Casimir bounds for Mn₆ as a square bipyramid

Sites 1, 2, 3, 4 are Mn³⁺ (s = 2); sites 5, 6 are Mn²⁺ (s = 5/2). H = Σ J Sᵢ·Sⱼ over 12 bonds (model values, cm⁻¹):
J = 6 on 1–5, 1–6, 2–5, 2–6, 3–5, 3–6, 4–5, 4–6
J = −4 on 1–2, 1–4, 2–3, 3–4
Bound E₀, the lowest of its 22,500 energies, by splitting H into solvable pieces.

Bounds are rounded outwards (lower ones down, upper ones up). Gaps come from the printed bounds.

If H is a sum of pieces, E₀ is at least the sum of their lowest eigenvalues. S(A) sums the spins on the sites A, so S(A)² = Σ s(s+1) + 2Σ Sᵢ·Sⱼ. Two such spins of sizes a and b, coupled to c (written a ⊗ b → c), have S(A)·S(B) = [c(c+1) − a(a+1) − b(b+1)]/2. Images are under the 16 symmetries generated by (2 4), (5 6) and (1 2)(3 4).

Minimizing each bond, E₀ ≥ −4×4×2×2 − 8×6×2×(5/2 + 1) = −400. That would need S₅·S(1,2,3,4) = −4×7 = −28, below its minimum −22.5.

A star is a site with some of its neighbours. A linear program shares the couplings among stars:
  6 S₅·S(1,2,3,4) ≥ −6×(5/2)×(8 + 1) = −135; likewise S₆·S(1,2,3,4)
  −4 S₁·S₂ ≥ −4×2×2 = −16; likewise S₁·S₄, S₂·S₃ and S₃·S₄
So E₀ ≥ −2×135 − 4×16 = −334.

Any state's mean energy bounds E₀ from above. A collinear state with 5, 6 down satisfies every bond and gives −8×30 − 4×16 = −304. In a coupled state Sᵢ acts as gᵢS(A) (projection theorem), with g = 1 at first. Joining A to B adds the energy K times the product S(A)·S(B), where K = Σ J gᵢgⱼ over the bonds between them:
  Align S(1,2,3,4) to 8: g = 1/4, inner bonds −4×4×4 = −64.
  Align S(5,6) to 5: g = 1/2.
  S(1,2,3,4) with S(5,6), 8 ⊗ 5 → 3: product (12 − 72 − 30)/2 = −45, K = 8×6×(1/4)×(1/2) = 6, energy −270.
So E₀ ≤ −64 − 270 = −334, with S = 3.

method | certified E₀ | relative gap to −334.00
12 bonds | ≥ −400.00 | 20%
+ 66 stars | ≥ −334.00 | 0
SDP, ⟨O†O⟩ ≥ 0 for O linear in the spins (4 moments, <0.1 s) | ≥ −443.80 | 33%
SDP, O quadratic (24 moments, <0.1 s) | ≥ −334.001 | <0.001%
collinear | ≤ −304.00 | 9.0%
coupled | ≤ −334.00 | 0

The bounds meet: E₀ = −334 cm⁻¹ exactly, and the coupled state minimizes every piece of the last split at once.